Extending a lower bound as orbitals are added: 3 electrons in 4 orbitals of the radical [GaH2]

The radical GaH₂ (SMILES [GaH2]). Bond lengths in Å: Ga–H2 1.84. We keep 3 electrons in 4 localized ROHF/def2-SVP orbitals of the doublet, and freeze the other 30. Filled in the mean field: 1 = σ(Ga–H2). Half filled: 2 = sp(Ga). Empty: 3 = σ*(Ga–H2), 4 = p(Ga).

Let a_p and b_p remove an up and a down electron from orbital p, and E_pq = a_p†a_q + b_p†b_q. Then H = Σ h_pq E_pq + ½ Σ (pq|rs) (E_pq E_rs − δ_qr E_ps) is defined by these rounded integrals, with h_pq = h_qp and (pq|rs) = (qp|rs) = (rs|pq). Any others are set to zero. That can drop small repulsion integrals, apart from their mean field, which we add to h. With that and the rounding, this H is only a model of the active space. Energies are in millihartree.
h11 = −1194, h22 = −824, h33 = −695, h44 = −739, h12 = 20, h13 = 36, h23 = −93
(11|11) = 478, (11|22) = 267, (11|33) = 413, (11|44) = 270, (22|22) = 350, (22|33) = 279, (22|44) = 287, (33|33) = 393, (33|44) = 273, (44|44) = 317
(12|12) = 36, (13|13) = 96, (14|14) = 23, (23|23) = 38, (24|24) = 32, (34|34) = 18
(11|12) = −52, (11|13) = −62, (11|23) = 68, (22|12) = 33, (22|13) = 17, (22|23) = −13, (33|12) = −36, (33|13) = −55, (33|23) = 45, (44|12) = 20, (44|13) = 35
(12|13) = 43, (12|23) = −18, (13|23) = −30, (14|24) = 17, (14|34) = 17, (24|34) = 6

We have numbered the empty orbitals roughly in order of falling occupation, from a preliminary diagonalization of the whole active space. We begin with orbitals 1 to 3, dropping every term of H that has another, and then bring back orbital 4. H, E₀, the operators and the sums over orbitals always refer to the orbitals kept so far.

E₀ is the lowest energy of this finite-basis H for 3 electrons with total spin 1/2. ⟨H⟩ is linear in the moments γ_pq = ⟨E_pq⟩ and Γ(pq|rs) = ⟨E_pq E_rs⟩ − δ_qr γ_ps, the spin-free one- and two-electron reduced density matrices (RDMs). As H is real, we can take the state to be real, with γ_pq = γ_qp and Γ(pq|rs) = Γ(rs|pq) = Γ(qp|sr). Minimizing ⟨H⟩ over all values of the moments that meet a chosen set of necessary conditions is a semidefinite program, and gives a lower bound (the variational 2-RDM method, or bootstrap).

Our operators are the excitations E_pq, the triplet excitations M_pq = √6 b_p†a_q, the singlet pairs S_pq = b_q a_p + b_p a_q, the triplet pairs T_pq = √6 a_q a_p, the hole pairs S† and T†, and c_p = √2 a_p and c†. The square roots only clear fractions. Averaging a state over all directions of its spin leaves γ and Γ unchanged, so we always do so, for trial states too. Then γ and Γ determine the averages of our operators' products. Normal ordering gives
⟨E_pq†E_rs⟩ = δ_pr γ_qs + Γ(qp|rs)
⟨S_pq†S_rs⟩ = Γ(pr|qs) + Γ(ps|qr)
For holes, add 2δ_pq w_rs + 2δ_rs w_pq − δ_ps w_rq − δ_rq w_ps to each Γ(pq|rs), where w = δ − γ.

The N-representability conditions that we impose are:
- Sum rules, two for the number of electrons and one for the total spin: Σ γ_pp = 3, Σ_r Γ(pq|rr) = 2γ_pq and Σ Γ(pq|qp) = 0.
- Box bounds: 0 ≤ γ_pp ≤ 2, 0 ≤ Γ(pp|qq) ≤ 4, and any other γ is within ±1 and Γ within ±2.
- ⟨A†A⟩ ≥ 0 for each single operator A above.
- The square O†O has ⟨O†O⟩ ≥ 0 for every real combination O of the operators in a chosen basis, so that their moment matrix ⟨A†B⟩ is positive semidefinite. It has a block for each type of operator, and the constant 1 counts as type E. Complete blocks give the P (S, T), Q (S†, T†) and G (E, M) conditions.

This H is small enough to diagonalize, so we do that first. To make a trial state, we take the main kets of the exact lowest state, and optimize and round their amplitudes. This trial state, which we don't normalize, gives an upper bound. In its kets, pq creates the singlet pair a_p†b_q† + a_q†b_p†, pp creates a_p†b_p†, and a lone p creates a_p†.
ψ = 50|11 2⟩ − 5|33 2⟩ + 3|22 3⟩ − 2|23 1⟩ − 2|33 1⟩ − |13 2⟩
Its energy is U ≈ −2251.079, and its correlation energy, counted from its first ket, is 15.1. The orbitals hold 1.97, 1.00 and 0.03 electrons. By the gap we mean U minus the lower bound, and by a gain or loss a rise or fall of the lower bound. We also solve with complete blocks beforehand, and use that bound and E₀ to judge our progress and decide when to stop.

We start with these operators in the basis:
Complete blocks: E, M, S, T
The bound is then −2252.855.

At each step we look for single operators or small groups that would rule out the current minimizer, and shortlist them, mainly by cheap estimates that use ψ. We try each candidate by solving again, and keep the one that raises the bound most per operator. Those that we show or work through are picked afterwards: the winner, and a sample that favours large gains and violations. Choices are made before rounding, and ties or very near ties are broken arbitrarily. Gains, losses and computed bounds follow from the rounded gaps, so a very small gain or loss shows as zero. Moments, matrix entries, weights and other diagnostics are each rounded from unrounded values, so they can disagree in the last digits, or show as zero when small. Numbers are computed in floating point unless they are called proved. Proved bounds are rounded outwards, and the windows between them come from the printed numbers, as do percentages. By the minimizer we mean the optimal moments, taken near their analytic centre if they aren't unique.

The dual solution is a certificate: it writes ⟨H⟩ as the bound plus nonnegative terms, such as weighted squares. A term's slack is its value in ψ, so the slacks add up to the gap and show where the bound, or ψ, falls short. In a tight certificate, an operator's square can therefore have a large weight only if the operator nearly annihilates ψ. A certificate's split into squares isn't unique, so squares that we quote in different places can come from different splits. If a square averages to −v at the minimizer, forcing it up to zero should raise the bound by about kv²/2, where k is its stiffness. A new operator often gains more than that, since it allows other squares too. One extra solve gives the stiffness of every square: 1/k = gᵀ(∇²Φ)⁻¹g, where g is the gradient of that average with respect to the independent moments, and Φ = −μ Σ log det is the interior-point solver's barrier, summed over the blocks and scalar inequalities, at the central path's point with μ = gap/200.

Step 1. The gap is 1.776. We try 5 candidates, and show 2.
Terms with most slack, taking at most one from each block: the square of E33 + 0.98 E11 − 0.81 E12 − 1.93 + … with weight 101 has 0.56; the square of S23 − 0.9 S22 − 0.46 S13 − 0.35 S33 + … with weight 21 has 0.54.
(a) The minimizer has Γ(12|12) = −0.114 (0.00 in ψ; coefficient 36 in ⟨H⟩, counting every term with this moment), γ11 = 1.955, γ22 = 1.014, γ33 = 0.03, Γ(11|11) = 1.94, Γ(13|13) = −0.22, Γ(22|22) = 0.03, Γ(23|23) = 0.01 and Γ(33|33) = 0.03. For O = S11† + S22† + 0.1 S33†,
⟨O†O⟩ = [4 − 4γ11 + 2Γ(11|11)] + [4 − 4γ22 + 2Γ(22|22)] + 0.01[4 − 4γ33 + 2Γ(33|33)] + 4Γ(12|12) + 0.4Γ(13|13) + 0.4Γ(23|23) = 0.06 + 0.00 + 0.04 − 0.46 − 0.09 + 0.00 = −0.45, against 0.020 in ψ.
Adding S11†, S22† and S33† would give the enlarged matrix the lowest eigenvalue −0.22, whose eigenvector's square has stiffness 74, which suggests a gain of 1.8, except that a gain can't exceed the gap. They gain 1.231.
(b) For O = S22† + 0.9 S11†,
⟨O†O⟩ = [4 − 4γ22 + 2Γ(22|22)] + 0.81[4 − 4γ11 + 2Γ(11|11)] + 3.6Γ(12|12) = 0.00 + 0.05 − 0.41 = −0.36, against 0.050 in ψ.
Adding S11† and S22† would give eigenvalue −0.20 and stiffness 73, so we expect 1.5. They gain 1.116.
We keep S11† and S22†. Since S11† puts an electron into the nearly full σ(Ga–H2), it nearly annihilates ψ, and its square averages to only 0.053 there. The new certificate has S11† in the square of S22† + 0.42 S11†, with weight 10, and its cross terms with S11† supply 17 of the coefficient 36 of Γ(12|12) in ⟨H⟩.

With 2 operators added, the gap is 0.660. We stop here, and accept this gap against the 0.203 that complete blocks would leave. We try removing each operator in turn, and drop E22, S12 and T12, which add little. The gap is then 0.662.

The sum-of-squares certificate for the conditions that we chose, rounded to rational numbers and verified in exact arithmetic, proves E₀ ≥ −2251.741.

With the trial state, we have proved −2251.741 ≤ E₀ ≤ −2251.078, a window of 0.663, or 4.4% of ψ's correlation energy. Our earlier diagonalization gave E₀ ≈ −2251.215, so the lower bound is off by 0.526 and the upper by 0.137.

Now bring back orbital 4, p(Ga). That can lower E₀, so the last lower bound need not hold.

As before, we first diagonalize H, solve with complete blocks, and make a trial state:
ψ = 200|11 2⟩ − 21|33 2⟩ + 13|22 3⟩ + 10|44 1⟩ − 9|23 1⟩ − 8|33 1⟩ − 6|22 1⟩ − 6|44 2⟩ − 4|13 2⟩ − 3|44 3⟩
Its energy is U ≈ −2252.841, and its correlation energy, counted from its first ket, is 16.8. The orbitals hold 1.96, 1.00, 0.03 and 0.01 electrons.

With the basis that we have, the bound is −2725.

No operator in the basis acts on the new orbital yet. So for as long as box bounds account for over 30% of the gap, we try whole classes of operators that do, and keep the class that gains most per operator if it closes at least a fifth of the gap. The gap is 472.
Terms with most slack: 34(2 + Γ(14|42)) has 68; 34(2 + Γ(14|43)) has 68; 34(2 + Γ(14|34)) has 68.
The off-diagonal moments that lower the minimizer's energy most, relative to ψ, are Γ(14|42) = −2 (0.00 in ψ; coefficient 34 in ⟨H⟩), Γ(14|43) = −2 (0.00 in ψ; coefficient 34 in ⟨H⟩), Γ(14|34) = −2 (0.00 in ψ; coefficient 34 in ⟨H⟩) and Γ(14|24) = −2 (−0.05 in ψ; coefficient 34 in ⟨H⟩).
add | gain
E14, E24, E34 | 160
E14, E24, E34, E41, E42, E43, E44 | 461
E41, E42, E43 | 100
M14, M24, M34 | 121
M14, M24, M34, M41, M42, M43, M44 | 459
M41, M42, M43 | 35
S14, S24, S34, S44 | 387
S14†, S24†, S34†, S44† | 234
T14, T24, T34 | 150
T14†, T24†, T34† | 30
We keep S14, S24, S34 and S44.

The gap is 85.0.
Terms with most slack: 34(2 + Γ(14|24)) has 66.
Off the diagonal, the energy is lowered most by Γ(14|24) = −2 (−0.05 in ψ; coefficient 34 in ⟨H⟩), Γ(12|22) = −0.18 (0.03 in ψ; coefficient 66 in ⟨H⟩) and Γ(11|12) = 0.15 (0.03 in ψ; coefficient −104 in ⟨H⟩).
add | gain
E14, E24, E34 | 14.7
E14, E24, E34, E41, E42, E43, E44 | 80.8
E41, E42, E43 | 0.0
M14, M24, M34 | 8.6
M14, M24, M34, M41, M42, M43, M44 | 81.0
M41, M42, M43 | 0.0
S14†, S24†, S34†, S44† | 0.3
T14, T24, T34 | 15.4
T14†, T24†, T34† | 0.0
We keep M14, M24, M34, M41, M42, M43 and M44.

Step 1. The gap is 4.03. We try 19 candidates, and show 10.
(a) The minimizer has Γ(12|12) = −0.05 (0.00 in ψ; coefficient 36 in ⟨H⟩). For A = S11†, B = S22† and C = S33†,
⟨A†A⟩ = 4 − 4γ11 + 2Γ(11|11) = 0.094
⟨A†B⟩ = 2Γ(12|12) = −0.107, ⟨B†B⟩ = 4 − 4γ22 + 2Γ(22|22) = 0.12
⟨A†C⟩ = 2Γ(13|13) = −0.48, ⟨B†C⟩ = 2Γ(23|23) = 0.01, ⟨C†C⟩ = 4 − 4γ33 + 2Γ(33|33) = 3.90
So O = A + 0.7B + 0.1C has ⟨O†O⟩ = −0.053, against 0.030 in ψ.
Adding S33† would give eigenvalue −0.035 and stiffness 2400, so we expect 1.5. It gains 0.41.
(b) The minimizer has γ22 = 0.973 (1.001 in ψ), Γ(11|12) = 0.066 (0.03 in ψ; coefficient −104 in ⟨H⟩), γ12 = 0.067 (0.036 in ψ; coefficient 40 in ⟨H⟩), γ11 = 1.95, Γ(11|11) = 1.94, Γ(11|22) = 1.911, Γ(12|21) = −0.948, Γ(12|22) = 0.021 and Γ(22|22) = 0.006. For O = E12 + 0.8 E22 − 0.4 E11,
⟨O†O⟩ = [γ22 + Γ(12|21)] + 0.64[γ22 + Γ(22|22)] + 0.16[γ11 + Γ(11|11)] + 1.6Γ(12|22) − 0.8[γ12 + Γ(11|12)] − 0.64Γ(11|22) = 0.025 + 0.627 + 0.622 + 0.034 − 0.106 − 1.223 = −0.021, against 0.046 in ψ.
Adding E22 would give eigenvalue −0.027 and stiffness 760, so we expect 0.28. It gains 0.58.
(c) The minimizer has Γ(12|44) = 0.04 (0.00 in ψ; coefficient 40 in ⟨H⟩) and γ22 = 0.973 (1.001 in ψ). For A = E12 and B = E44,
⟨A†A⟩ = γ22 + Γ(12|21) = 0.0243
⟨A†B⟩ = Γ(12|44) = 0.0387, ⟨B†B⟩ = γ44 + Γ(44|44) = 0.051
So O = A − 0.7B has ⟨O†O⟩ = −0.0049, against 0.036 in ψ.
Adding E44 would give eigenvalue −0.018 and stiffness 460, so we expect 0.07. It gains 0.58.
Gains from other candidates: E14, E24 and E41 → 0.32; E14, E24 and E42 → 0.19; S12 → 0.31; S12† → 0.39; S12†, S33† and S44† → 0.86; S44† → 0.06; T14 and T24 → 0.24.
We keep E22, which counts the electrons in sp(Ga).

Step 2. The gap is 3.45. We try 15 candidates, and show 8.
Slack in each block or other part of the certificate, leaving out any that rounds to zero: E 0.54, M 2.07, S 0.32, S† 0.36, T 0.16.
Terms with most slack: the square of M14 + 0.45 M24 − 0.12 M42 + 0.11 M34 + … with weight 38 has 0.9; the square of E11 − 0.97 E13 + 0.86 E33 − 1.75 + … with weight 88 has 0.38; the square of S22† + 0.96 S11† with weight 4.7 has 0.36.
Off the diagonal, the energy is lowered most by Γ(11|12) = 0.054 (0.029 in ψ; coefficient −104 in ⟨H⟩), Γ(13|13) = −0.231 (−0.205 in ψ; coefficient 96 in ⟨H⟩), Γ(14|24) = −0.12 (−0.05 in ψ; coefficient 34 in ⟨H⟩) and Γ(12|12) = −0.04 (0.00 in ψ; coefficient 36 in ⟨H⟩).
add | lowest eigenvector of the enlarged matrix | eigenvalue −v | eigenvector's square in ψ | k | kv²/2 | gain
E14, E24, E34 | 0.7 E34 + 0.6 E24 + 0.4 E14 | −0.0056 | 0.0070 | 1700 | 0.03 | 0.03
E24, E34 | 0.8 E34 + 0.6 E24 | −0.0019 | 0.0062 | 1100 | <0.01 | 0.01
E24, E34, E43 | 0.8 E34 + 0.5 E24 − 0.4 E43 | −0.0057 | 0.0094 | 1200 | 0.02 | 0.02
S12 | 0.9 S44 − 0.3 S22 + 0.2 S12 − 0.2 S23 + … | −0.063 | 0.017 | 540 | 1.1 | 1.22
S23† | 0.7 S11† + 0.7 S22† + 0.1 S23† | −0.017 | 0.033 | 1700 | 0.25 | 0.15
S33† | 0.8 S11† + 0.6 S22† + 0.09 S33† | −0.030 | 0.020 | 2500 | 1.1 | 0.31
S44† | 0.7 S11† + 0.7 S22† + 0.03 S44† | −0.0041 | 0.039 | 4200 | 0.04 | 0.04
T24, T34 | 0.8 T24 − 0.6 T34 | −0.0092 | 0.00080 | 910 | 0.04 | 0.06
We keep S12, which takes a singlet pair from σ(Ga–H2) and sp(Ga). To see why S44 and S12 go together, note that S44|44 1⟩ = −2 S12|11 2⟩. These kets have amplitudes 10 and 200 in ψ, so they cancel in S44 + 0.1 S12. Its square averages to 0.0037 in ψ, against 0.014 for S44 alone. The new certificate has S12 in the square of S44 − 0.29 S33 − 0.22 S23 + 0.17 S12 + …, with weight 37, and its cross terms with S12 supply 25 of the coefficient 34 of Γ(14|24) in ⟨H⟩.

Step 3. The gap is 2.229. We try 13 candidates, and show 8.
add | eigenvector | −v | in ψ | k | kv²/2 | gain
E14, E24, E34 | 0.7 E24 + 0.6 E34 + 0.4 E14 | −0.0022 | 0.0070 | 1700 | 0.004 | 0.004
E14, E24, E41 | 0.8 E14 + 0.6 E24 + 0.07 E41 | −0.0048 | 0.0052 | 1500 | 0.017 | 0.069
S23† | 0.7 S22† + 0.7 S11† + 0.1 S23† | −0.018 | 0.032 | 2000 | 0.32 | 0.143
S23†, S33† | 0.8 S11† + 0.6 S22† + 0.1 S23† + 0.09 S33† | −0.045 | 0.010 | 1400 | 1.4 | 0.447
S33† | 0.8 S11† + 0.6 S22† + 0.08 S33† | −0.023 | 0.020 | 3400 | 0.90 | 0.201
T14, T24 | 0.8 T24 − 0.6 T14 | −0.013 | 0.0084 | 760 | 0.064 | 0.097
T14, T24, T34 | 0.8 T24 − 0.5 T34 − 0.4 T14 | −0.030 | 0.0034 | 590 | 0.27 | 0.599
T24, T34 | 0.8 T24 − 0.6 T34 | −0.023 | 0.0006 | 710 | 0.19 | 0.571
We keep T24 and T34. Since T24 takes an electron from the nearly empty p(Ga), it nearly annihilates ψ, and its square averages to only 0.0026 there. The new certificate has T24 in the square of T24 − 0.58 T34, with weight 39.

With 15 operators added, the gap is 1.658. We stop here, and accept this gap against the 1.105 that complete blocks would leave. We try removing each operator in turn, and drop M14, M24, M34, M41, M42, M43, T13 and T23, which add little. The gap is then 1.659.

The sum-of-squares certificate for the conditions that we chose, rounded to rational numbers and verified in exact arithmetic, proves E₀ ≥ −2254.501. These are some of its main squares:
weight | operator | slack
140 | E13 − 0.46 E33 − 0.44 E11 + 0.85 + … | 0.19
81 | S44 + 0.1 S12 + 0.1 S13 + 0.1 S22 + … | 0.42
70 | S13 − 0.48 S33 − 0.31 S23 − 0.07 S11 + … | 0.07
68 | M13 − 0.36 M33 − 0.26 M23 + 0.15 M12 + … | 0.20
37 | E12 + 0.85 E22 − 0.84 E23 − 0.79 E11 + … | 0.24
The sum E11 + E33 counts the electrons in σ(Ga–H2) and σ*(Ga–H2) together, and that number fluctuates much less than its parts: its variance is 0.013 in ψ, against 0.056 for E33 alone.

With the trial state, we have proved −2254.501 ≤ E₀ ≤ −2252.841, a window of 1.660, or 10% of ψ's correlation energy. Our earlier diagonalization gave E₀ ≈ −2252.872, so the lower bound is off by 1.629 and the upper by 0.031.

Here is a summary, with the gaps that complete blocks would leave, alone and with the T1 and T2 conditions (⟨O†O + OO†⟩ ≥ 0 for every cubic O):
orbitals | operators kept | gap | with P, Q and G | with T1 and T2 too
3 | 27 | 0.662 | 0.203 | 0.137
4 | 34 | 1.659 | 1.105 | 0.044